A wire network of seven cells at flux 2/5 per square

· 1 2 3 ·
· 4 4 4 ·
5 4 4 4 ·
6 7 7 4 4

Equal digits mark the unit squares of one cell, and thin wires follow the cells' outlines. With f = 2/5 flux quanta per square, bound the lowest eigenvalue λ of (−i d/ds − a)², where a is the vector potential along a wire and junctions are Kirchhoff. In a superconductor, λ sets the Little–Parks shift of Tc.

Bounds are rounded outwards (lower ones down, upper ones up). Percentages come from the printed bounds.

From the picture's lower left corner, the junctions are at A(2, 4), B(3, 4), C(1, 3), D(2, 3), E(3, 3), F(4, 3), G(1, 2), H(0, 1), I(1, 1), J(1, 0), K(3, 0). A ring of length P whose flux is δ from an integer costs at least (2πδ/P)². Share out each wire's kinetic energy among rings:

cells enclosed | wires | P | flux | level | share | share×level ≥
1 | AC AD CD | 4 | 2/5 | π²/25 | 1/2 | 0.1973
2 | AB AD BE DE | 4 | 2/5 | π²/25 | 1/2 | 0.1973
3 | BE BF EF | 4 | 2/5 | π²/25 | 1/2 | 0.1973
6 | HI HJ IJ | 4 | 2/5 | π²/25 | 1/2 | 0.1973
4, 5, 7 | CD CG DE EF FK GH HI IJ JK | 16 | 22/5 | π²/400 | 1/2 | 0.0123
5, 6, 7 | GH GI HJ IK JK | 10 | 8/5 | 4π²/625 | 1/2 | 0.0315
1, 2, 3, 4 | AB AC BF CG FK GI IK | 16 | 22/5 | π²/400 | 1/2 | 0.0123

No wire's shares may exceed 1 in all, and each wire collects share×level from every ring through it. The phase θ is for later.

wire | cells beside it | ℓ | θ = 2πf∫x dy | share used | cost per probability
AB | 2 | 1 | 0 | 1 | 0.1973 + 0.0123 = 0.2096
AC | 1 | 2 | −4π/5 | 1 | 0.1973 + 0.0123 = 0.2096
AD | 1, 2 | 1 | −8π/5 | 1 | 0.1973 + 0.1973 = 0.3946
BE | 2, 3 | 1 | −12π/5 | 1 | 0.1973 + 0.1973 = 0.3946
BF | 3 | 2 | −16π/5 | 1 | 0.1973 + 0.0123 = 0.2096
CD | 1, 4 | 1 | 0 | 1 | 0.1973 + 0.0123 = 0.2096
CG | 4 | 1 | −4π/5 | 1 | 0.0123 + 0.0123 = 0.0246
DE | 2, 4 | 1 | 0 | 1 | 0.1973 + 0.0123 = 0.2096
EF | 3, 4 | 1 | 0 | 1 | 0.1973 + 0.0123 = 0.2096
FK | 4 | 6 | −52π/5 | 1 | 0.0123 + 0.0123 = 0.0246
GH | 5 | 2 | 0 | 1 | 0.0123 + 0.0315 = 0.0438
GI | 4, 5 | 1 | −4π/5 | 1 | 0.0315 + 0.0123 = 0.0438
HI | 5, 6 | 1 | 0 | 1 | 0.1973 + 0.0123 = 0.2096
HJ | 6 | 2 | 0 | 1 | 0.1973 + 0.0315 = 0.2288
IJ | 6, 7 | 1 | −4π/5 | 1 | 0.1973 + 0.0123 = 0.2096
IK | 4, 7 | 3 | −12π/5 | 1 | 0.0315 + 0.0123 = 0.0438
JK | 7 | 2 | 0 | 1 | 0.0123 + 0.0315 = 0.0438

The cheapest wire bounds the whole, so λ ≥ 0.0246, set by CG and FK. From above, London's trial state has constant modulus. If its phase winds (0, 1, 0, 3, 1, 0, 1) times around the cells, its loop currents 2πj obey Kirchhoff's equations, with lengths as resistances and winding − flux as the source:

4j₁ − j₂ − j₄ = −2/5
−j₁ + 4j₂ − j₃ − j₄ = 1 − 2/5
−j₂ + 4j₃ − j₄ = −2/5
−j₁ − j₂ − j₃ + 14j₄ − j₅ − 3j₇ = 3 − 16/5
−j₄ + 4j₅ − j₆ = 1 − 2/5
−j₅ + 4j₆ − j₇ = −2/5
−3j₄ − j₆ + 6j₇ = 1 − 4/5

Thus j ≈ (−0.07221, 0.11335, −0.07221, −0.00218, 0.13422, −0.06092, 0.02209), and Σj×(right side) ≈ 0.23553. Times 4π², over the total length 29, this gives λ ≤ 0.3207. The windings (0, 1, 0, 3, 0, 0, 1) give the next-lowest value, 0.3307.

Solving on each wire gives an exact count. The levels below k² number Σ⌊kℓ/π⌋ plus the negative pivots of the Hermitian matrix with diagonal Σ cot kℓ and off-diagonals −Σexp(iθ)/sin kℓ.

Here every kℓ is below π, so only the pivots count.

k | pivots, A to K | count
0.3258 | 7.23, 5.88, 6.77, 6.32, 6.15, 2.38, 5.51, 5.09, 6.62, 4.16, 0.0018 | 0
0.3259 | 7.23, 5.88, 6.77, 6.32, 6.15, 2.37, 5.51, 5.09, 6.62, 4.16, −0.00047 | 1

The count gives 0.106145 ≤ λ ≤ 0.106211. The rings reach 23% of that upper bound, and London's exceeds it by 202%.

The three methods at this and other fields:

flux f | rings' bound, best shares | λ | London's bound | windings
1/12 | 0.0145 | 0.0267 to 0.0268 | 0.0275 | (0, 0, 0, 1, 0, 0, 0)
1/6 | 0.0369 | 0.0897 to 0.0898 | 0.110 | (0, 0, 0, 2, 0, 0, 0)
1/4 | 0.0449 | 0.112 to 0.113 | 0.198 | (0, 0, 0, 2, 0, 0, 1)
1/3 | 0.0217 | 0.111 to 0.112 | 0.286 | (0, 0, 0, 3, 0, 0, 1)
2/5 | 0.0246 | 0.106145 to 0.106211 | 0.321 | (0, 1, 0, 3, 1, 0, 1)
5/12 | 0.0267 | 0.105 to 0.106 | 0.323 | (0, 1, 0, 3, 1, 0, 1)
1/2 | 0.0385 | 0.101 to 0.102 | 0.335 | (0, 1, 0, 4, 1, 0, 1)